A quantum Hall bilayer at total filling 1 of the lowest Landau level, with softened Coulomb repulsion

Spin-polarized electrons, half in each of two infinite planes, are confined to the lowest Landau level, at total filling ν = 1, with no tunnelling. Lengths are in magnetic lengths ℓ, and energies in e²/ℓ. The Coulomb law is softened over a length 2. The pair potential is v(r) = 1/√(r² + 4), with transform v̂(k) = 2π exp(−2k)/k. Between the layers it is v_o = v(√(r² + d²)), for separations d = 0.3, 0.8 and 2. We bound ε, the least interaction energy per particle less the uniform mean field, in this projected model.

Bounds are rounded outwards: lower ones and their terms down, and upper ones (the trial states' energies) up. Gaps and percentages come from the printed numbers.

A particle has on average aₘ ≥ 0 partners of relative angular momentum m in its own layer, and bₘ ≥ 0 in the other. The guiding centres Rⱼ have three nonnegative structure factors s = ⟨|Σⱼσⱼ exp(ik·Rⱼ)|²⟩/N, averaged over angles. In s₊, σ = 1 and the mean density's peak is removed; in s₋, σ = ±1 by layer; and in sₓ, σ flips the layer. With [f] = ∫s f exp(−x/2) dx, x = k² and Laguerre's Lₘ(x),

aₘ = 1 − 2(−1)ᵐ + ([Lₘ]₊ + [Lₘ]₋)/2, bₘ = 1 + ([Lₘ]₊ − [Lₘ]₋)/2, [Lₘ]ₓ = (−1)ᵐ(2 − bₘ).

The last relation holds because swapping a pair's labels is, by the statistics, swapping its positions. Likewise aₘ = 0 for even m. With U_± = (v̂ ± v̂_o)/(8π), ε = ε₀ + ([U₊]₊ + [U₋]₋)/2, where ε₀ = −½∫(U₊ + U₋) exp(−x/2) dx = −0.210685, rounded down. Since s ≥ 0, any W ≤ U has [W] ≤ [U], and any Y ≥ 0 has [Y] ≥ 0. A certificate is a W whose moment the constraints bound from below. Interval arithmetic proves each inequality for all x > 0.

d = 0.3.
W₊ = 0.00023L₀ + 0.0000245L₁ = 0.0002545 − 0.0000245x ≤ U₊
W₋ = 0.000251L₀ + 0.0000505L₁ = 0.0003015 − 0.0000505x ≤ U₋
Y = 0.000027L₀ − 0.000026L₁ = 0.000001 + 0.000026x ≥ 0

x | 0.5 | 1 | 2 | 4 | 7 | 10 | 15
U₊ | 0.1706 | 0.0669 | 0.0206 | 0.0045 | 0.0009 | 0.0003 | 0.0001
W₊ | 0.0002 | 0.0002 | 0.0002 | 0.0002 | 0.0001 | 0.00001 | −0.0001
U₋ | 0.0013 | 0.0007 | 0.0003 | 0.0001 | 0.00003 | 0.00001 | 2×10⁻⁶
W₋ | 0.0003 | 0.0003 | 0.0002 | 0.0001 | −0.0001 | −0.0002 | −0.0005
Y | 0.00001 | 0.00003 | 0.0001 | 0.0001 | 0.0002 | 0.0003 | 0.0004

So [W₊]₊ + [W₋]₋ − [Y]ₓ = 0.000706 − 0.000509ν + 0.000006b₀ + 0.000075a₁, and ε ≥ −0.210685 + 0.000098 = −0.210587.

d = 0.8.
W₊ = 0.0014235L₀ − 0.000273L₁ − 0.0002095L₂ + 0.000076L₃ + 0.0000295L₄ + 0.0000035L₅ = 0.00105 + 0.0003285x + 0.0002305x²/2 − 0.000229x³/6 + 0.000047x⁴/24 − 0.0000035x⁵/120 ≤ U₊
W₋ = 0.0017195L₀ + 0.000273L₁ − 0.0000805L₂ − 0.000076L₃ − 0.0000745L₄ + 0.0000005L₅ = 0.001762 + 0.0004115x − 0.0007505x²/2 + 0.000369x³/6 − 0.000072x⁴/24 − 0.0000005x⁵/120 ≤ U₋
Y = 0.000296L₀ − 0.000546L₁ + 0.000129L₂ + 0.000152L₃ + 0.000048L₄ = 0.000079 − 0.00036x + 0.000873x²/2 − 0.000344x³/6 + 0.000048x⁴/24 ≥ 0

x | 0.5 | 1 | 2 | 3.4 | 5.7 | 8.2 | 13.9 | 34.1
U₊ | 0.1630 | 0.0628 | 0.0189 | 0.0059 | 0.0015 | 0.0005 | 0.0001 | 5×10⁻⁷
W₊ | 0.0012 | 0.0015 | 0.0019 | 0.0022 | 0.0015 | −0.0018 | −0.0166 | −0.0640
U₋ | 0.0089 | 0.0048 | 0.0020 | 0.0008 | 0.0003 | 0.0001 | 0.00002 | 2×10⁻⁷
W₋ | 0.0019 | 0.0019 | 0.0015 | 0.0008 | 0.0001 | 0.0001 | −0.0140 | −2.230
Y | 1×10⁻⁶ | 0.0001 | 0.0007 | 0.0019 | 0.0037 | 0.0039 | 0.0001 | 0.9263

So [W₊]₊ + [W₋]₋ − [Y]ₓ = 0.003874 − 0.0021ν + 0.000152b₄ + 0.000004a₅ + 0.000003b₅, and ε ≥ −0.21069 + 0.00088 = −0.20981.

d = 2.
W₊ = 0.00276L₀ − 0.000005L₁ − 0.00057L₂ + 0.00015L₃ − 0.000015L₄ + 0.000005L₅ = 0.002325 + 0.00073x − 0.00016x²/2 − 0.00014x³/6 + 0.00001x⁴/24 − 0.000005x⁵/120 ≤ U₊
W₋ = 0.00277L₀ + 0.000005L₁ − 0.00056L₂ − 0.00015L₃ − 0.000015L₄ + 0.000005L₅ = 0.002055 + 0.0016x − 0.00105x²/2 + 0.00016x³/6 + 0.00001x⁴/24 − 0.000005x⁵/120 ≤ U₋
Y = 0.00001L₀ − 0.00001L₁ + 0.00001L₂ = 0.00001 − 0.00001x + 0.00001x²/2 ≥ 0

x | 0.5 | 1.1 | 2 | 3.8 | 4.4 | 7 | 11.9 | 15
U₊ | 0.1338 | 0.0415 | 0.0137 | 0.0031 | 0.0021 | 0.0005 | 0.0001 | 0.00003
W₊ | 0.0027 | 0.0030 | 0.0033 | 0.0027 | 0.0021 | −0.0042 | −0.0412 | −0.0940
U₋ | 0.0381 | 0.0170 | 0.0072 | 0.0021 | 0.0015 | 0.0004 | 0.0001 | 0.00003
W₋ | 0.0027 | 0.0032 | 0.0034 | 0.0021 | 0.0013 | −0.0030 | −0.0099 | −0.0126
Y | 6×10⁻⁶ | 5×10⁻⁶ | 0.00001 | 0.00004 | 0.0001 | 0.0002 | 0.0006 | 0.0010

So [W₊]₊ + [W₋]₋ − [Y]ₓ = 0.00866 − 0.00465ν + 0.0003b₃ + 0.00001a₅, and ε ≥ −0.21069 + 0.00200 = −0.20869.

Upper bounds come from Hartree–Fock states. In a coherent one every electron is in the layers' even superposition, and in a staggered one each layer has its own shifted copy of the pattern.

State | d = 0.3 | d = 0.8 | d = 2
coherent uniform occupation | −0.20981 | −0.2049 | −0.1853
staggered stripes | −0.20217 (period 15.1) | −0.1937 (period 8.9) | −0.1868 (period 5.2)
staggered triangular Wigner crystal | −0.19020 | −0.1901 | −0.1900
staggered square Wigner crystal | −0.19078 | −0.1906 | −0.1902

Optimized lower bounds follow, first from the pair constraints up to a given m, and last with one group of them left out.

Constraints | d = 0.3 | d = 0.8 | d = 2 | Time
s ≥ 0 alone | −0.21069 | −0.2107 | −0.2107 | –
m ≤ 1 | −0.21059 | −0.2101 | −0.2089 | 0.08 s
m ≤ 3 | −0.21059 | −0.2101 | −0.2089 | 0.07 s
m ≤ 5 | −0.21054 | −0.2098 | −0.2087 | 0.1 s
m ≤ 7 | −0.21052 | −0.2098 | −0.2084 | 0.2 s
m ≤ 11 | −0.21052 | −0.2098 | −0.2084 | 0.2 s
m ≤ 15 | −0.21052 | −0.2098 | −0.2084 | 0.4 s
m ≤ 19 | −0.21052 | −0.2098 | −0.2084 | 0.4 s
m ≤ 19 without the statistics' zeros | −0.21053 | −0.2099 | −0.2087 | –
m ≤ 18 without aₘ ≥ 0 | −0.21052 | −0.2098 | −0.2084 | –
m ≤ 19 without bₘ ≥ 0 | −0.21052 | −0.2098 | −0.2084 | –
m ≤ 19 without sₓ ≥ 0 | −0.21056 | −0.2100 | −0.2084 | –

With gaps relative to the best trial energy:
At d = 0.3, −0.21052 ≤ ε ≤ −0.20981 (0.34%).
At d = 0.8, −0.2098 ≤ ε ≤ −0.2049 (2.4%).
At d = 2, −0.2084 ≤ ε ≤ −0.1902 (9.6%), so the coherent uniform state (Halperin's 111) isn't the ground state.

The first amplitudes at the relaxations' optima are uncertified, and 0 means under 0.0005.

m | 0 | 1 | 2 | 3 | 4 | 5 | 6 | 7
pseudopotential Vₘ in a layer | 0.379 | 0.311 | 0.267 | 0.237 | 0.215 | 0.198 | 0.184 | 0.173
d = 0.3, Vₘ across | 0.376 | 0.309 | 0.266 | 0.236 | 0.214 | 0.197 | 0.184 | 0.173
d = 0.3, aₘ | 0 | 0.65 | 0 | 2.43 | 0 | 4.21 | 0 | 0.95
d = 0.3, bₘ | 0.02 | 3.16 | 0.59 | 0.88 | 0 | 0 | 1.19 | 0.76
d = 0.8, Vₘ across | 0.361 | 0.300 | 0.260 | 0.232 | 0.211 | 0.195 | 0.182 | 0.171
d = 0.8, aₘ | 0 | 0.34 | 0 | 3.90 | 0 | 2.14 | 0 | 1.24
d = 0.8, bₘ | 0.17 | 2.91 | 0.84 | 0.36 | 0 | 0 | 1.96 | 0.61
d = 2, Vₘ across | 0.298 | 0.260 | 0.233 | 0.212 | 0.196 | 0.183 | 0.172 | 0.163
d = 2, aₘ | 0 | 0.17 | 0 | 4.65 | 0 | 1.49 | 0 | 0
d = 2, bₘ | 0.30 | 2.62 | 1.10 | 0 | 0.16 | 0.01 | 2.13 | 1.04